Conditions for an energy difference from 2-RDM bounds: 10 electrons in 7 orbitals of NO⁻ at 1.70 Å

NO⁻, with its nuclei 1.70 Å apart along z. We keep 10 electrons in 7 localized ROHF/cc-pVDZ orbitals of the triplet, and freeze the other 6. Filled in the mean field: 1 = s(O), 2 = px(O), 3 = py(O), 4 = σ(N–O). Half filled: 5 = px(N), 6 = py(N). Empty: 7 = σ*(N–O).

H = Σ h_pq E_pq + ½ Σ (pq|rs)(E_pq E_rs − δ_qr E_ps), where E_pq = a_p†a_q + b_p†b_q, and a and b annihilate up and down electrons. Our bounds are for this finite model, defined by these rounded integrals, with h_pq = h_qp, (pq|rs) = (qp|rs) = (rs|pq) and all others zero. Repulsion integrals under 5 were replaced by their mean field. All energies are in millihartree.
h11 = −5674, h22 = −4977, h33 = −4977, h44 = −4720, h55 = −3566, h66 = −3566, h77 = −4673, h14 = −325, h17 = 193, h25 = 272, h36 = 272, h47 = 680
(11|11) = 805, (11|22) = 719, (11|33) = 719, (11|44) = 484, (11|55) = 294, (11|66) = 294, (11|77) = 602, (22|22) = 717, (22|33) = 648, (22|44) = 486, (22|55) = 319, (22|66) = 311, (22|77) = 570, (33|33) = 717, (33|44) = 486, (33|55) = 311, (33|66) = 319, (33|77) = 570, (44|44) = 626, (44|55) = 506, (44|66) = 506, (44|77) = 600, (55|55) = 665, (55|66) = 599, (55|77) = 469, (66|66) = 665, (66|77) = 469, (77|77) = 651
(12|12) = 139, (13|13) = 139, (14|14) = 46, (15|15) = 8, (16|16) = 8, (17|17) = 90, (23|23) = 35, (24|24) = 23, (25|25) = 34, (27|27) = 27, (34|34) = 23, (36|36) = 34, (37|37) = 27, (45|45) = 26, (46|46) = 26, (47|47) = 201, (56|56) = 33, (57|57) = 21, (67|67) = 21
(11|14) = −10, (11|17) = 39, (11|25) = −97, (11|36) = −97, (11|47) = −205, (22|14) = 23, (22|17) = −13, (22|25) = −89, (22|36) = −75, (22|47) = −168, (33|14) = 23, (33|17) = −13, (33|25) = −75, (33|36) = −89, (33|47) = −168, (44|14) = 45, (44|17) = −68, (44|25) = 6, (44|36) = 6, (44|47) = 26, (55|14) = 11, (55|17) = −47, (55|25) = 65, (55|36) = 54, (55|47) = 148, (66|14) = 11, (66|17) = −47, (66|25) = 54, (66|36) = 65, (66|47) = 148, (77|14) = 31, (77|17) = −46, (77|25) = −26, (77|36) = −26, (77|47) = −56
(12|15) = −32, (12|24) = 21, (12|27) = −17, (12|45) = 5, (12|57) = 5, (13|16) = −32, (13|34) = 21, (13|37) = −17, (13|46) = 5, (13|67) = 5, (14|17) = −62, (14|47) = −16, (17|25) = −11, (17|36) = −11, (17|47) = −9, (23|26) = −7, (23|35) = −7, (24|27) = −20, (24|45) = 9, (24|57) = 12, (25|36) = 28, (25|47) = 66, (26|56) = 5, (27|45) = 6, (34|37) = −20, (34|46) = 9, (34|67) = 12, (35|56) = 5, (36|47) = 66, (37|46) = 6, (45|57) = 21, (46|67) = 21

Let Δ be the energy of the lowest quartet with 9 electrons less that of the lowest triplet with 10, which is an ionization energy within these orbitals. The difference of two lower bounds only estimates Δ. A rigorous window takes each lower bound against the other state's upper bound, so its width is the sum of the two gaps. Which conditions narrow it? The variational 2-RDM (two-electron reduced density matrix) lower bound, or bootstrap, is a semidefinite program. Its unknowns are the one- and two-body moments (expectation values), and it minimizes ⟨H⟩ under conditions that the true state meets. The moments that it finds, the minimizer, need not be those of any state. They can be taken real, and averaged over spin rotations and the changes of orbitals' signs that leave H unchanged. For an open shell, averaging over rotations makes the program smaller but the bound weaker. We start with the sum rules ⟨N⟩ = 10, ⟨E_pq N⟩ = 10⟨E_pq⟩ and ⟨S²⟩ = 2 for the triplet, or ⟨N⟩ = 9, ⟨E_pq N⟩ = 9⟨E_pq⟩ and ⟨S²⟩ = 15/4 for the quartet, and with ⟨O†O⟩ ≥ 0 for every O that removes two electrons (the P condition), adds two (Q) or moves one (G). At each step we try further conditions, going on to larger ones, up to a limit, if none gains much. We shortlist them by their results, and from that list keep for both states the cheapest that narrows the window at least nine tenths as much as the best. Where a cost differs between the states we give the larger.

For orbital 1, say, α1 = a1†a1, β1 = b1†b1, α1′ = 1 − α1, n1 = E11, m1 = 2 − n1, q1 = n1 − 1, S1 is its spin, and z1, s1 and d1 project on zero, single and double occupation. Numbers are computed in floating point unless they are called proved. Proved bounds are rounded outwards. Unproved energies and gains can be off by 1 in their last digit, as we round them so that they add up. Working uses the printed numbers, an expectation value given without working uses the unrounded moments, and a 0 may be a small number rounded.

The upper bounds come from trial states. Their main configurations are given as the number of electrons in each orbital, with their weights rounded down.
With 10 electrons, the lowest triplet eigenvector is at −25533.685, with 2222110 84.0%, 2122210 2.8%, 2212120 2.8%, 2220112 2.7%, 2121211 2.2%, 2211121 2.2%.
With 9 electrons, an equal mixture of the two degenerate lowest quartet eigenvectors is at −25458.440, with 2212110 42.1%, 2122110 42.1%, 2211111 5.2%, 2121111 5.2%, 2210112 1.5%, 2120112 1.5%.
They put Δ at 75.245.

Step 1. P, Q and G leave gaps of 13.552 and 28.340. So the difference of the two lower bounds has an error of −14.788, and the window on Δ has width 41.892.

We look at the triplet. We show a few of the moments, rounded, in units of 10⁻⁴. We mostly pick ones that differ a lot from the trial state's, or that a test below depends on.
moment | meaning | trial state | minimizer
n7 | electrons in σ*(N–O) | 1343 | 1790
m1m4 | holes in s(O) times holes in σ(N–O) | 21 | 18
m4n7 | holes in σ(N–O) times electrons in σ*(N–O) | 1806 | 2390
S4·S5 | spin correlation of σ(N–O) and px(N) | 43 | 215
S4·S6 | spin correlation of σ(N–O) and py(N) | 43 | 215
E74 | an electron from σ(N–O) to σ*(N–O) | −1592 | −1625
E74² | a pair from σ(N–O) to σ*(N–O) | −2990 | −3340
Against the trial state, the minimizer changes the terms of H that move no electrons by +22.24. Among the others, it saves most on moving an electron from σ(N–O) to σ*(N–O) (−15.67), then a pair from σ(N–O) to σ*(N–O) (−7.03), then two electrons from px(O) and σ(N–O) to px(N) and σ*(N–O) (−5.18).

To find the numbered tests, we scan thousands of simple inequalities at the minimizer, and pick a few that it breaks, favouring short ones with a large estimated gain.

(1) X = n7 − m1 − m4, the electrons in s(O), σ(N–O) and σ*(N–O) less 4, takes integer values, so X² ≥ X.
⟨X⟩ = ⟨n7 − m1 − m4⟩ = 1790 − 75 − 1478 = 237
⟨X²⟩ = ⟨m1 + m4 + n7 + 2 z1 + 2 z4 + 2 d7 + 2 m1m4 − 2 m1n7 − 2 m4n7⟩ = 75 + 1478 + 1790 + 2(11) + 2(318) + 2(549) + 2(18) − 2(124) − 2(2390) = 107
⟨½X(X − 1)⟩ = ½(107) − ½(237) = −65, which is impossible. The trial state gives 18.1. Mixing in 65/83.1 ≈ 78% of the trial state would repair it, so alone it can close at most that much of the gap.

We look at the quartet. The unit is now 10⁻³.
moment | meaning | trial state | minimizer
n7 | electrons in σ*(N–O) | 194 | 278
S2·S5 | spin correlation of px(O) and px(N) | 114 | 73
S4·S5 | spin correlation of σ(N–O) and px(N) | 26 | 56
S4·S6 | spin correlation of σ(N–O) and py(N) | 26 | 56
E74 | an electron from σ(N–O) to σ*(N–O) | −287 | −289
Against the trial state, the minimizer changes the terms of H that move no electrons by +47.88. Among the others, it saves most on moving an electron from σ(N–O) to σ*(N–O) (−18.19), then two electrons from px(O) and σ(N–O) to px(N) and σ*(N–O) (−17.24), then two electrons from py(O) and σ(N–O) to py(N) and σ*(N–O) (−17.24).

(2) W = S4·S7 − 3 S4·S5 vanishes unless σ(N–O) has an unpaired electron. If only orbital 7 has one too, W ≥ −¾, and if only 5 has, W ≥ −¾. If both have, W is −½ in the quartet and ½ ± ½√13 in the doublets. So, rounding down, W ≥ −(11/8) s4.
⟨(11/8) s4 + S4·S7 − 3 S4·S5⟩ = (11/8)(126) + (−72) − 3(56) ≈ −67, which is impossible. The trial state gives 39. So alone it can close at most 67/106 ≈ 63% of the gap.

(3) The spin of py(N) can couple to σ(N–O) only while that holds one electron, and S4·S6 is −¾ in a singlet and ¼ in a triplet. So S4·S6 ≤ ¼ s4.
⟨¼ s4 − S4·S6⟩ = ¼(126) − 56 = −24.5, which is impossible. The trial state gives 3.9.

Erdahl's T2 condition is ⟨O†O + OO†⟩ ≥ 0 for any sum O of products of a creator followed by two annihilators. The three-body terms cancel. T2′ extends T2 by letting each of its two squares add its own single annihilators, on any of the same orbitals, to O. Braces limit O to some orbitals. Three sets in braces give the orbitals for each of O's three factors. We can ask that a few orbitals have a positive reduced density matrix, with only the electron numbers and spins that the other orbitals can complete. Its higher moments are new unknowns, shared with any other condition on those orbitals.
A condition's cost is its number of Lagrange multipliers: one for an equation or inequality, and r(r + 1)/2 for each spin block with r rows, which makes 3724 for P, Q and G. Its gain is the rise in the bound when we add it and solve again.
To search for good orbitals for a type of condition, we estimate the gains of many choices for one state, solve with up to three of the most promising, and list the best for that state. Other candidates may just take the orbitals of a numbered test. In all we solve with 16 conditions, and list 9.
condition | cost | triplet's gain | quartet's gain | error | width
(1) alone | 1 | 0.258 | 0.576 | −14.470 | 41.058
(2) alone | 1 | 0.000 | 1.232 | −13.556 | 40.660
density matrix of {4,6} | 14 | 0.023 | 1.555 | −13.256 | 40.314
density matrix of {4,5,7} | 77 | 2.596 | 5.186 | −12.198 | 34.110
T2′ on {4,6} | 81 | 0.000 | 0.580 | −14.208 | 41.312
T2 on {5,6}†{4,7}{1,4,7} | 157 | 2.888 | 4.595 | −13.081 | 34.409
T2 on {4,5,7} | 423 | 1.426 | 2.137 | −14.077 | 38.329
density matrix of {2,4,5,7} | 437 | 3.518 | 11.492 | −6.814 | 26.882
T2 on {2,5}†{4,7}{1,3,4,6,7} | 633 | 1.664 | 4.652 | −11.800 | 35.576
We keep the density matrix of {2,4,5,7}, and the gaps become 10.034 and 16.848.

Step 2. The quartet has the larger gap.
moment | meaning | trial state | minimizer
q2 | excess electrons in px(O) | 499 | 659
s2 | px(O) singly occupied | 501 | 338
m4n7 | holes in σ(N–O) times electrons in σ*(N–O) | 255 | 319
S4·S6 | spin correlation of σ(N–O) and py(N) | 26 | 51
E74 | an electron from σ(N–O) to σ*(N–O) | −287 | −288

T1 is like T2, but for products of three annihilators. The negative eigenvalues of the whole T1 matrix, over spin orbitals, add up to −255 in those units, with most weight on products of the orbitals 467 (24%), 347 (18%), 366 (7%) and 356 (6%). Those of T2 add up to −928, led by 6†47 (7%), 4†46 (7%), 4†47 (7%) and 7†47 (6%).

(4) This tests the spins and occupations of σ(N–O), py(N) and σ*(N–O) with the T2 operators u = E64a7 and v = E67a4, writing (u,v) for ⟨u†v + vu†⟩.
(u,u) = ⟨½ m4 + ½ n7 + ½ m4q6 − ½ m4n7 − ½ q6n7 − 2 S4·S6⟩ = ½(217) + ½(231) + ½(−14) − ½(319) − ½(−8) − 2(51) = −40.5, which is already impossible
(v,v) = ⟨½ m4 + ½ n7 + ½ m4q6 − ½ m4n7 − ½ q6n7 − 2 S6·S7⟩ = ½(217) + ½(231) + ½(−14) − ½(319) − ½(−8) − 2(−12) = 85.5
(u,v) = ⟨−¼ m4 − ¼ n7 − ¼ m4q6 + ¼ m4n7 + ¼ q6n7 + S4·S6 − S4·S7 + S6·S7⟩ = −¼(217) − ¼(231) − ¼(−14) + ¼(319) + ¼(−8) + 51 − (−62) + (−12) ≈ 70
For O = 4u − v, (O,O) = 16(−40.5) + 85.5 − 8(70) = −1122.5, which is impossible. The trial state gives 174.

(5) This tests the spins and occupations of σ(N–O), py(N) and σ*(N–O) with the T1 operators u = a4b6a7, v = b4a6a7 and w = a4a6b7.
(u,u) = ⟨α4β6α7 + α4′β6′α7′⟩ = ⟨¼ m4 + ¼ n7 − ¼ m4q6 − ¼ m4n7 + ¼ q6n7 − ⅓ S4·S6 + ⅓ S4·S7 − ⅓ S6·S7⟩ = ¼(217) + ¼(231) − ¼(−14) − ¼(319) + ¼(−8) − ⅓(51) + ⅓(−62) − ⅓(−12) ≈ 0.1
(v,v) = ⟨β4α6α7 + β4′α6′α7′⟩ = ⟨¼ m4 + ¼ n7 − ¼ m4q6 − ¼ m4n7 + ¼ q6n7 − ⅓ S4·S6 − ⅓ S4·S7 + ⅓ S6·S7⟩ = ¼(217) + ¼(231) − ¼(−14) − ¼(319) + ¼(−8) − ⅓(51) − ⅓(−62) + ⅓(−12) ≈ 33
(w,w) = ⟨α4α6β7 + α4′α6′β7′⟩ = ⟨¼ m4 + ¼ n7 − ¼ m4q6 − ¼ m4n7 + ¼ q6n7 + ⅓ S4·S6 − ⅓ S4·S7 − ⅓ S6·S7⟩ = ¼(217) + ¼(231) − ¼(−14) − ¼(319) + ¼(−8) + ⅓(51) − ⅓(−62) − ⅓(−12) ≈ 75
(u,v) = ⟨−a4†b6†b4a6⟩ = ⟨⅔ S4·S6⟩ = ⅔(51) = 34
(u,w) = ⟨−a6†b7†b6a7⟩ = ⟨⅔ S6·S7⟩ = ⅔(−12) = −8
(v,w) = ⟨−a4†b7†b4a7⟩ = ⟨⅔ S4·S7⟩ = ⅔(−62) ≈ −41
For O = 5u − 4v − w, (O,O) = 25(0.1) + 16(33) + 75 − 40(34) − 10(−8) + 8(−41) = −1002.5, which is impossible. The trial state gives 171.

We solve with 16 conditions, and list 8.
condition | cost | triplet's gain | quartet's gain | error | width
(4) with any coefficients | 3 | 0.109 | 1.366 | −5.557 | 25.407
T1 on {4}{6}{7} | 4 | 0.000 | 1.167 | −5.647 | 25.715
density matrix of {4,6,7} | 77 | 1.828 | 2.764 | −5.878 | 22.290
T2′ on {4,6} | 81 | 0.000 | 0.416 | −6.398 | 26.466
T1 on {3,6}{4,6,7}{4,6,7} | 130 | 0.361 | 4.297 | −2.878 | 22.224
T2′ on {3,6}†{4,7}{4,5,7} | 372 | 1.269 | 3.428 | −4.655 | 22.185
T2 on {4,6,7} | 423 | 1.515 | 1.959 | −6.370 | 23.408
T2′ on {4,6,7} | 606 | 1.552 | 1.961 | −6.405 | 23.369
We keep the density matrix of {4,6,7}, and the gaps become 8.206 and 14.084.

Step 3. The quartet has the larger gap.
moment | meaning | trial state | minimizer
n7 | electrons in σ*(N–O) | 194 | 236
s3 | py(O) singly occupied | 501 | 542
m4n7 | holes in σ(N–O) times electrons in σ*(N–O) | 255 | 305
S3·S7 | spin correlation of py(O) and σ*(N–O) | 9 | 34
E74 | an electron from σ(N–O) to σ*(N–O) | −287 | −298

(6) This tests the amplitude for moving an electron from σ(N–O) to σ*(N–O) with the T2 operators u = E37a4, v = E37a7 and w = E73a7.
(u,u) = ⟨½ m4 + ½ n7 + ½ q3m4 − ½ q3n7 − ½ m4n7 − 2 S3·S7⟩ = ½(213) + ½(236) + ½(69) − ½(83) − ½(305) − 2(34) = −3, which is already impossible
(v,v) = ⟨½ + ½ q3 − ½ n7 + d7 − ½ q3n7⟩ = 500 + ½(453) − ½(236) + 49 − ½(83) = 616
(w,w) = ⟨n7 − d7 − 2 S3·S7⟩ = 236 − 49 − 2(34) = 119
(u,v) = ⟨−½ E74 + ½ E74n7 − ½ E74q3 − ½ E34E73⟩ = −½(−298) + ½(70) − ½(−141) − ½(279) = 115
(u,w) = ⟨−½ E43E73⟩ = −½(−15) = 7.5
(v,w) = ⟨½ E73²⟩ = ½(−65) = −32.5
For O = 10u − 2v − w, (O,O) = 100(−3) + 4(616) + 119 − 40(115) − 20(7.5) + 4(−32.5) = −2597, which is impossible. The trial state gives 1917. So alone it can close at most 2597/4514 ≈ 58% of the gap.

(7) X = q3 + q6, the electrons in py(O) and py(N) less 2, takes integer values, so X² ≥ X.
⟨X⟩ = ⟨q3 + q6⟩ = 453 + (−5) = 448
⟨X²⟩ = ⟨2 − s3 − s6 + 2 q3q6⟩ = 2000 − 542 − 987 + 2(−18) = 435
⟨½X(X − 1)⟩ = ½(435) − ½(448) = −6.5, which is impossible. The trial state gives 0.3.

We solve with 22 conditions, and list 11.
condition | cost | triplet's gain | quartet's gain | error | width
(7) alone | 1 | 0.004 | 0.039 | −5.843 | 22.247
(6) alone | 1 | 0.000 | 0.710 | −5.168 | 21.580
density matrix of {3,6} | 14 | 0.004 | 0.102 | −5.780 | 22.184
T2 on {1,2} | 39 | 0.000 | 0.000 | −5.878 | 22.290
density matrix of {3,4,7} | 77 | 0.010 | 1.092 | −4.796 | 21.188
T2′ on {3,6}†{4,7}{4,7} | 139 | 0.000 | 1.419 | −4.459 | 20.871
T2 on {2,5,6} | 423 | 0.029 | 0.074 | −5.833 | 22.187
density matrix of {3,4,6,7} | 437 | 0.938 | 5.773 | −1.043 | 15.579
T2′ on {3,4,7} | 606 | 0.000 | 0.911 | −4.967 | 21.379
T1 on {1,3,4,6,7} | 875 | 0.156 | 3.306 | −2.728 | 18.828
T2′ on {3,4,7}†{2,5,6}{3,6,7} | 2316 | 0.158 | 2.842 | −3.194 | 19.290
We keep the density matrix of {3,4,6,7}, and the gaps become 7.268 and 8.311.

Step 4. The quartet has the larger gap. The unit is now 10⁻⁴.
moment | meaning | trial state | minimizer
s5 | px(N) singly occupied | 9928 | 9777
s6 | py(N) singly occupied | 9928 | 9777
E74 | an electron from σ(N–O) to σ*(N–O) | −2870 | −2871
E23E65 | electrons from py(O) to px(O) and from px(N) to py(N) | −7 | −412
E32E65 | electrons from px(O) to py(O) and from px(N) to py(N) | 0 | 229

(8) This tests the amplitude for moving two electrons from py(O) and px(N) to px(O) and py(N) with the T2′ operators u = E56a2, v = E65a2 and w = q5a3.
(u,u) = ⟨½ − ½ q2q5 + ½ q2q6 − ½ q5q6 − 2 S5·S6⟩ = 5000 − ½(−141) + ½(−32) − ½(−69) − 2(2449) = 191
(v,v) = ⟨½ + ½ q2q5 − ½ q2q6 − ½ q5q6 − 2 S5·S6⟩ = 5000 + ½(−141) − ½(−32) − ½(−69) − 2(2449) = 82
(w,w) = ⟨1 − s5⟩ = 10000 − 9777 = 223
(u,v) = ⟨E65²⟩ = −111
(u,w) = ⟨½ E23E65⟩ = ½(−412) = −206
(v,w) = ⟨−½ E32E65⟩ = −½(229) = −114.5
For O = u + v + w, (O,O) = 191 + 82 + 223 + 2(−111) + 2(−206) + 2(−114.5) = −367, which is impossible. The trial state gives 209. So alone it can close at most 367/576 ≈ 64% of the gap.

(9) This tests the amplitude for moving two electrons from py(O) and px(N) to px(O) and py(N) with the T1 operators u = a2a5b6, v = a2b5a6 and w = a3a5b5.
(u,u) = ⟨α2α5β6 + α2′α5′β6′⟩ = ⟨¼ + ¼ q2q5 + ¼ q2q6 + ¼ q5q6 + ⅓ S2·S5 − ⅓ S2·S6 − ⅓ S5·S6⟩ = 1547
(v,v) = ⟨α2β5α6 + α2′β5′α6′⟩ = ⟨¼ + ¼ q2q5 + ¼ q2q6 + ¼ q5q6 − ⅓ S2·S5 + ⅓ S2·S6 − ⅓ S5·S6⟩ = 1698
(w,w) = ⟨α3α5β5 + α3′α5′β5′⟩ = ⟨½ − ½ s5 + ½ q3q5⟩ = 96
(u,v) = ⟨−a5†b6†b5a6⟩ = ⟨⅔ S5·S6⟩ = 1633
(u,w) = ⟨a2†b6†b5a3⟩ = ⟨⅓ E23E65 + ⅙ E63E25⟩ = −60
(v,w) = ⟨−a2†a6†a5a3⟩ = ⟨−⅙ E23E65 + ⅙ E63E25⟩ = 147
For O = u − v + w, (O,O) = 1547 + 1698 + 96 − 2(1633) + 2(−60) − 2(147) = −339, which is impossible. The trial state gives 58.

Doublet or quartet limits O to that spin.
We solve with 20 conditions, and list 11.
condition | cost | triplet's gain | quartet's gain | error | width
(8) alone | 1 | 0.000 | 0.116 | −0.927 | 15.463
(8) with any coefficients | 6 | 0.000 | 0.133 | −0.910 | 15.446
T1 on {5}{2,3}{5,6} | 24 | 0.000 | 0.273 | −0.770 | 15.306
T1 on {2,3,5,6} | 220 | 0.000 | 0.483 | −0.560 | 15.096
density matrix of {2,3,5,6} | 437 | 0.448 | 2.034 | +0.543 | 13.097
T2′ on {2,5,6} | 606 | 0.000 | 0.174 | −0.869 | 15.405
T2 on {2,3,5,6}†{5,6}{2,5,6} | 606 | 0.079 | 0.229 | −0.893 | 15.271
T2 on {2,3,4,5,6}†{4,7}{1,2,4,7} | 2155 | 0.092 | 0.019 | −1.116 | 15.468
T2 on {2,3,5,6} | 2380 | 0.118 | 0.393 | −0.768 | 15.068
T1 on {2,3,4,5,6,7} | 2695 | 0.000 | 0.786 | −0.257 | 14.793
quartet T2 on {1,2,3,4,7}†{1,3,4,5,6,7}{2,3,4,5,6,7} | 5565 | 0.061 | 0.139 | −0.965 | 15.379
We keep the density matrix of {2,3,5,6}, and the gaps become 6.820 and 6.277.

Step 5. The triplet has the larger gap.
moment | meaning | trial state | minimizer
m2 | holes in px(O) | 558 | 706
n7 | electrons in σ*(N–O) | 1343 | 1573
S4·S7 | spin correlation of σ(N–O) and σ*(N–O) | −346 | −440
E74 | an electron from σ(N–O) to σ*(N–O) | −1592 | −1647
E52E74 | electrons from px(O) to px(N) and from σ(N–O) to σ*(N–O) | −1958 | −2314

We solve with 10 conditions, and list 5.
condition | cost | triplet's gain | quartet's gain | error | width
density matrix of {4,5,6,7} | 437 | 1.445 | 0.670 | −0.232 | 10.982
T1 on {4,7}{1,4,6,7}{1,2,3,5,6,7} | 1675 | 0.013 | 0.153 | +0.683 | 12.931
T2′ on {4,5,6,7} | 2928 | 0.270 | 0.000 | +0.273 | 12.827
T2 on {1,2,3,4,5,6,7}†{1,4,7}{4,6,7} | 5754 | 0.126 | 0.024 | +0.441 | 12.947
all of T1 | 6958 | 0.149 | 0.573 | +0.967 | 12.375
We keep the density matrix of {4,5,6,7}, and the gaps become 5.375 and 5.607.

In one more step we find no promising test that differs much from the earlier ones. We solve with 11 conditions, but the one that we would keep narrows the window by only 2%. We stop without it.

For comparison, P, Q and G would leave 10.297 and 13.735 with all of T1 at a cost of 6958, or 3.261 and 9.527 with all of T2′ at a cost of 74781.

For the member of the multiplet with Sz = S, which S₊ annihilates, instead of the average over rotations, P, Q and G alone would cost 10675 and leave an energy gap of 5.156 for the triplet and 0.738 for the quartet.

For the conditions that we kept, the Lagrange multipliers write H as a constant plus terms with nonnegative expectation values (a sum-of-squares certificate, too long to print). Rounding them and the trial states, checking in exact arithmetic and rounding the result outwards proves −25539.061 ≤ E(triplet) ≤ −25533.685 and −25464.048 ≤ E(quartet) ≤ −25458.439.
So 69.637 ≤ Δ ≤ 80.622.